H₂⁺ at a bond length of 1 in a spheroidal cavity: bounding the mean inverse distance from a nucleus from both sides by a moment bootstrap

An electron moves around two fixed nuclei on the z axis: A, of charge 1, at z = −0.5, and B, of charge 1, at z = 0.5. Its distances are a from A and b from B. A hard wall confines it to a + b ≤ 1.5. E is the ground-state energy. In atomic units, without the constant Coulomb energy between A and B,
  H = −∇²/2 + V, with V = −1/a − 1/b.
Take it as known from a trial state that E ≤ 9.1009. The trial state's other means are not bounds, however. The task is to bound the mean inverse distance from a nucleus in the exact state, without a basis set.

The configurations are |a − b| ≤ 1 ≤ a + b ≤ 1.5. Let c = (a² + b² − 1)/(2ab), the cosine of the angle between the directions to A and B. The lowest state is unique and has no nodes, so it is a function of a and b that is symmetric in a and b. With Δ = ∇²,
  |∇a|² = 1, |∇b|² = 1, ∇a·∇b = c, Δa = 2/a, Δb = 2/b.
The quantity to bound is the mean of O = 1/(2a) + 1/(2b). In the trial state, which comes from a large variational calculation, this mean is about 2.19 (computed).

Let ψ be the lowest state, ⟨X⟩ the mean of X with weight |ψ|², and g = ∇ ln ψ. For any function f, ⟨f(H − E)⟩ = 0, which after integrating by parts reads
  ⟨f|g|²/2 + f(V − E) − Δf/4⟩ = 0.
For any vector field Y, integrating by parts gives
  ⟨Y·g + div Y/2⟩ = 0,
where div(h∇v) = ∇h·∇v + hΔv. Here Y and ∇f must stay bounded near the charges, have no jumps, and grow at most like a power, so that no boundary term is left. The bootstrap keeps a few of these identities, forgets that they come from a wave function, and allows any probability distribution of the configuration and of g that satisfies them. The bound is the most extreme mean of any allowed distribution. An identity that this distribution already satisfies can't improve it alone. One that it violates may not either, if other distributions tie with it. To prove a bound, add the identities with multipliers, so that f and Y become sums. Completing the square in g gives
  ⟨f(V − E) − Δf/4 + div Y/2 − |Y|²/(2f)⟩ ≤ 0, provided that f ≥ 0.
As f ≥ 0, this stays true with E raised to 9.1009. Call the function in these brackets U. Then if O + U ≥ C everywhere, ⟨O⟩ ≥ C, and if O − U ≤ C everywhere, ⟨O⟩ ≤ C. “Proved” means that this was verified rigorously for all configurations by Bernstein subdivision. Proved bounds are rounded outwards. Limits are for ε → 0⁺, and a vanishing probability can still add to a mean that is large there. The distributions are rounded, so they meet even the kept identities only to within about 3% of their terms.

Each round scans a list of 16 simple identities for single additions, taking each f with its matching Y. It also looks for groups, by adding all the identities up to some degree and, if they gain, dropping the least useful in turn. It sets aside additions that gain too little, are numerically doubtful, or would bring more than 6 new identities or 14 in all. Of the rest it keeps the one with the largest estimate of ln(old gap/new gap)/(n + 1), even if another has a better bound. Here n is the number of identities added, and the gap is to the trial state's mean of O. Any other additions shown are picked afterwards, and only if their bounds are worse and don't nearly tie. The tests on the distributions also come afterwards, and play no part in the choice.

First the lower bound. Start with (1) and (2):
  (1) f = 1: ⟨|g|²⟩/2 − ⟨1/a⟩ − ⟨1/b⟩ − E = 0.
  (2) Y = ∇a + ∇b: ⟨∇a·g⟩ + ⟨∇b·g⟩ + ⟨1/a⟩ + ⟨1/b⟩ = 0.
These alone give nothing beyond the range of O itself (computed).

Round 1. Some of the candidate identities:
  (3) Y = a²∇b + b²∇a: ⟨b²∇a·g⟩ + ⟨a²∇b·g⟩ + ⟨a²/b⟩ + ⟨b²/a⟩ + ⟨ac⟩ + ⟨bc⟩ = 0.
  (4) Y = a∇a + b∇b: ⟨a∇a·g⟩ + ⟨b∇b·g⟩ + 3 = 0.
  (5) Y = a∇b + b∇a: ⟨b∇a·g⟩ + ⟨a∇b·g⟩ + ⟨a/b⟩ + ⟨b/a⟩ + ⟨c⟩ = 0.
  (6) Y = a²b∇a + ab²∇b: ⟨a²b∇a·g⟩ + ⟨ab²∇b·g⟩ + 4⟨ab⟩ + ⟨a²c⟩/2 + ⟨b²c⟩/2 = 0.
  (7) f = a + b: ⟨(a + b)|g|²⟩/2 − ⟨1/a⟩/2 − ⟨1/b⟩/2 − 2 − ⟨a/b⟩ − ⟨b/a⟩ − E⟨a + b⟩ = 0.
Adding identities to those kept so far would give (computed):
  (3): no gain (meaning under about 1% of what is left to gain)
  (4): ⟨O⟩ ≥ 1.39
  (5): no gain
  (6): ⟨O⟩ ≥ 1.56
  (4), (5) and (7): ⟨O⟩ ≥ 1.55
Keep (6). With f = 0.013 and Y = (0.4a²b − 0.117)∇a + (0.4ab² − 0.117)∇b, ⟨O⟩ ≥ 1.56 is proved.
The allowed distribution with the smallest ⟨O⟩ is about this one (computed), which no wave function has:
  probability 0.55 at a = 0.85, b = 0.65 (at the wall, on the side of B), with g = −5.45∇a − 2.05∇b
  probability 0.45 at a = 0.63, b = 0.5 (on the side of B), with g = 2.89∇a + 4.15∇b

Round 2. Some of the candidate identities, tested on this distribution with E = 9.1009:
  (7) as above.
    Here the left side is 18.3 − 0.7 − 0.9 − 2.0 − 1.3 − 0.8 − 12.1 ≈ 0.5.
  (8) f = a² + b²: ⟨(a² + b²)|g|²⟩/2 − 3 − ⟨a²/b⟩ − ⟨a⟩ − ⟨b²/a⟩ − ⟨b⟩ − E⟨a² + b²⟩ = 0.
    Here the left side is 13.4 − 3.0 − 1.0 − 0.8 − 0.5 − 0.6 − 8.4 ≈ −0.9.
  (3) as above.
    Here the left side is −1.27 − 0.65 + 0.97 + 0.45 − 0.10 − 0.08 ≈ −0.68.
  (9) f = ab: ⟨ab|g|²⟩/2 − ⟨a/b⟩/2 − ⟨b/a⟩/2 − ⟨a⟩ − ⟨b⟩ − ⟨c⟩/2 − E⟨ab⟩ = 0.
    Here the left side is 6.46 − 0.64 − 0.39 − 0.75 − 0.58 + 0.09 − 4.06 ≈ 0.13.
  (5) as above.
    Here the left side is −1.92 − 0.58 + 1.29 + 0.78 − 0.18 ≈ −0.61.
  (4) as above.
    Here the left side is −2.51 − 0.42 + 3.00 ≈ 0.07.
Adding identities to those kept so far would give (computed):
  (3), (7), (8) and (9): ⟨O⟩ ≥ 1.73
  (4), (5) and (7): ⟨O⟩ ≥ 1.58
  (5): no gain
Keep (3), (7), (8) and (9). Leaving one of them out would give, for example (computed):
  (7), (8) and (9) alone: ⟨O⟩ ≥ 1.67
  (3), (7) and (8) alone: ⟨O⟩ ≥ 1.58
With f = −0.598 + 1.01a + 1.01b − 0.4a² − 0.8ab − 0.4b² and Y = (0.05 − 0.14b² + 0.3a²b)∇a + (0.05 − 0.14a² + 0.3ab²)∇b, ⟨O⟩ ≥ 1.73 is proved.
One more round was tried, but did not end in a better proved bound.

Now the upper bound. Start with (1) and (2).
With f = 0.2 and Y = 0.7∇a + 0.7∇b, ⟨O⟩ ≤ 6.8 is proved.

Round 1. Some of the candidate identities:
  (10) Y = a²∇a + b²∇b: ⟨a²∇a·g⟩ + ⟨b²∇b·g⟩ + 2⟨a⟩ + 2⟨b⟩ = 0.
  (11) Y = ab∇a + ab∇b: ⟨ab∇a·g⟩ + ⟨ab∇b·g⟩ + ⟨a(3 + c)⟩/2 + ⟨b(3 + c)⟩/2 = 0.
Adding identities to those kept so far would give (computed):
  (10): ⟨O⟩ ≤ 4.0
  (4) and (7): ⟨O⟩ ≤ 3.2
  (5): ⟨O⟩ ≤ 3.9
  (11): no gain
Keep (4) and (7). Leaving one of them out would give, for example (computed):
  (4) alone: ⟨O⟩ ≤ 4.0
  (7) alone: ⟨O⟩ ≤ 5.0
With f = 0.442 − 0.26a − 0.26b and Y = (0.6 − 0.5a)∇a + (0.6 − 0.5b)∇b, ⟨O⟩ ≤ 3.19 is proved.

Round 2. Some of the candidate identities:
  (12) f = a³ + b³: ⟨(a³ + b³)|g|²⟩/2 − 3⟨a⟩ − 3⟨b⟩ − ⟨a³/b⟩ − ⟨a²⟩ − ⟨b³/a⟩ − ⟨b²⟩ − E⟨a³ + b³⟩ = 0.
Adding identities to those kept so far would give (computed):
  (10): no gain
  (5): ⟨O⟩ ≤ 3.15
  (3), (8) and (10): ⟨O⟩ ≤ 3.04
  (8) and (12): ⟨O⟩ ≤ 2.84
Keep (8) and (12). Leaving one of them out would give, for example (computed):
  (12) alone: ⟨O⟩ ≤ 3.13
  (8) alone: ⟨O⟩ ≤ 3.11
With f = 0.505 − 0.98a − 0.98b + 1.34a² + 1.34b² − 0.6a³ − 0.6b³ and Y = (0.4 − 0.3a)∇a + (0.4 − 0.3b)∇b, ⟨O⟩ ≤ 2.86 is proved.
The allowed distribution with the largest ⟨O⟩ is about this one (computed), which no wave function has:
  probability 0.64 at a = 0.92, b = 0.17 (on the side of B), with g = −0.889∇a − 2.5∇b
  probability 0.2 at a = 0.64, b = 0.64 (in the midplane), with g = −6.16∇a − 6.16∇b
  probability 0.16 at a = 1.15, b = 0.35 (at the wall, on the side of B), with g = −1.7∇a − 8.93∇b

Round 3. Some of the candidate identities, tested on this distribution with E = 9.1009:
  (13) f = a²b + ab²: ⟨(a²b + ab²)|g|²⟩/2 − ⟨a²/b⟩/2 − 3⟨a⟩/2 − ⟨b²/a⟩/2 − 3⟨b⟩/2 − ⟨a²⟩ − 2⟨ab⟩ − ⟨ac⟩ − ⟨b²⟩ − ⟨bc⟩ − E⟨a²b + ab²⟩ = 0.
    Here the left side is 8.19 − 1.96 − 1.35 − 0.08 − 0.44 − 0.84 − 0.49 + 0.16 − 0.12 + 0.04 − 2.83 ≈ 0.28.
  (14) Y = a²b∇b + ab²∇a: ⟨ab²∇a·g⟩ + ⟨a²b∇b·g⟩ + 3⟨a²⟩/2 + 3⟨b²⟩/2 + 2⟨abc⟩ = 0.
    Here the left side is −0.40 − 1.18 + 1.25 + 0.18 − 0.04 ≈ −0.19.
  (6) as above.
    Here the left side is −0.733 − 0.511 + 0.986 − 0.059 − 0.007 ≈ −0.324.
  (11) as above.
    Here the left side is −0.81 − 1.24 + 1.27 + 0.42 ≈ −0.36.
  (5) as above.
    Here the left side is −0.97 − 3.69 + 4.19 + 0.37 − 0.21 ≈ −0.31.
Adding identities to those kept so far would give (computed):
  (6), (13) and (14): ⟨O⟩ ≤ 2.69
  (11): ⟨O⟩ ≤ 2.79
  (5): ⟨O⟩ ≤ 2.83
Keep (6), (13) and (14). Leaving one of them out would give, for example (computed):
  (13) and (14) alone: ⟨O⟩ ≤ 2.80
With f = 0.267 − 0.66a − 0.66b + 1.4a² + 1.4b² − 0.7a³ − 0.3a²b − 0.3ab² − 0.7b³ and Y = (0.4 + 0.008a − 0.9a²b + 0.07ab²)∇a + (0.4 + 0.008b + 0.07a²b − 0.9ab²)∇b, ⟨O⟩ ≤ 2.71 is proved.

Round 4. Some of the candidate identities:
  (15) Y = a³∇b + b³∇a: ⟨b³∇a·g⟩ + ⟨a³∇b·g⟩ + ⟨a³/b⟩ + ⟨b³/a⟩ + 3⟨a²c⟩/2 + 3⟨b²c⟩/2 = 0.
Adding identities to those kept so far would give (computed):
  (9) and (11): ⟨O⟩ ≤ 2.66
  (5) and (9): ⟨O⟩ ≤ 2.59
  (3): ⟨O⟩ ≤ 2.65
  (15): ⟨O⟩ ≤ 2.67
Keep (5) and (9). Leaving one of them out would give, for example (computed):
  (9) alone: ⟨O⟩ ≤ 2.67
  (5) alone: ⟨O⟩ ≤ 2.64
With f = 2.851 − 6.847a − 6.847b + 6.1a² + 10ab + 6.1b² − 1.8a³ − 4.2a²b − 4.2ab² − 1.8b³ and Y = (−0.954 + 1.4a + 1.3b − 1.8a²b − 0.5ab²)∇a + (−0.954 + 1.3a + 1.4b − 0.5a²b − 1.8ab²)∇b, ⟨O⟩ ≤ 2.61 is proved.

Together, 1.73 ≤ ⟨O⟩ ≤ 2.61.